The best order of 5 unequal ions in a linear harmonic trap

5 classical particles move on the x axis: 3 of kind A (charge q = 1, trap energy x²) and 2 of kind B (charge q = 2, trap energy 1.5x²). A pair at distance r adds qq′/r. Find the order in the ground state, and enclose its energy E₀.

Bounds, including the cost of other orders, are rounded outwards (lower ones down, upper ones up), and the closest rival's energy down and its slack up. Percentages come from the printed bounds.

Clusters first. Write each trap energy as kx²/2. The k total 12, so Lagrange's identity bounds the trap energy below by Σ_pairs kk′r²/24, and each pair can be minimized alone.
pair | number | energy | best r | minimum
AA | 3 | (1/6)r² + 1/r | 1.442 | 1.0400
AB | 6 | (1/4)r² + 2/r | 1.587 | 1.8899
BB | 1 | (3/8)r² + 4/r | 1.747 | 3.4341
So E₀ ≥ 17.89. The sum of a triple's three such pair energies has the minimum (certified as below) AAA 3.481 (×1), AAB 5.311 (×6), BAB 7.862 (×3). Each pair lies in 3 triples, and dividing the total by 3 gives E₀ ≥ 19.64. The 5 clusters of 4, divided by 3, give 20.94.

In a fixed order each pair energy is convex in x′ − x, so it lies above its tangent at trial positions, a constant force qq′/r². The particles then decouple. With G the net force on one from the others, minimizing kx²/2 − Gx gives E ≥ E_trial − Σ (kx − G)²/(2k) for that whole order. Take BAAAB at −1.5, −0.6, 0, 0.6, 1.5. For each later particle, a row gives the distance, the pair energy and the force on that particle.
B₁ | 0.9, 2.2222, 2.4691 | 1.5, 1.3333, 0.8889 | 2.1, 0.9524, 0.4535 | 3, 1.3333, 0.4444
A₂ | 0.6, 1.6667, 2.7778 | 1.2, 0.8333, 0.6944 | 2.1, 0.9524, 0.4535
A₃ | 0.6, 1.6667, 2.7778 | 1.5, 1.3333, 0.8889
A₄ | 0.9, 2.2222, 2.4691
particle | G | kx | slack
B₁ | −4.2559 | −4.5 | 0.0099
A₂ | −1.4566 | −1.2 | 0.016
A₃ | 0 | 0 | 0
A₄ | 1.4566 | 1.2 | 0.016
B₅ | 4.2559 | 4.5 | 0.0099
The rows' pair energies sum to 5.8412 + 3.4524 + 3 + 2.2222, and the trap adds 7.4700. The minimum for BAAAB is therefore in [21.933, 21.986].

trial for BAAAB | lower | upper | gap/E₀
equal spacing 0.7 from −1.4, matched to the equilibrium | 18.1 | 22.4 | 20%
equilibrium rounded to 0.1 | 21.933 | 21.986 | 0.24%
equilibrium rounded to 0.01 | 21.9780 | 21.9794 | 0.0064%
equilibrium rounded to 0.001 | 21.979241 | 21.979260 | 8.6×10⁻⁵%
Measured from the final upper bound, the cluster bounds leave 19%, 11% and 4.7%.

The closest rival, ABAAB, taken at −1.7, −0.8, 0, 0.6, 1.5, has the unbalanced forces 0.2, −0.032, −0.196, 0.318, −0.191, so it can't go below its energy less its slack, 22.345 − 0.052 = 22.293. Certifying all 6 orders (up to reflection) at their equilibria, in interval arithmetic, took under 0.01 s.
rank | order | spacings | E, at least
1 | BAAAB | 0.87, 0.61, 0.61, 0.87 | 21.979257
2 | ABAAB | 0.88, 0.79, 0.62, 0.88 | 22.338
3 | AABAB | 0.70, 0.79, 0.79, 0.88 | 22.499
4 | AAABB | 0.70, 0.62, 0.78, 1.08 | 22.506
5 | ABABA | 0.88, 0.80, 0.80, 0.88 | 22.711
6 | AABBA | 0.70, 0.79, 0.99, 0.88 | 22.907
The first equilibrium's energy is at most 21.979258. So 21.979257 ≤ E₀ ≤ 21.979258, and the ground state is BAAAB. Any inequivalent order costs at least 0.35 more, about 1.6% of E₀.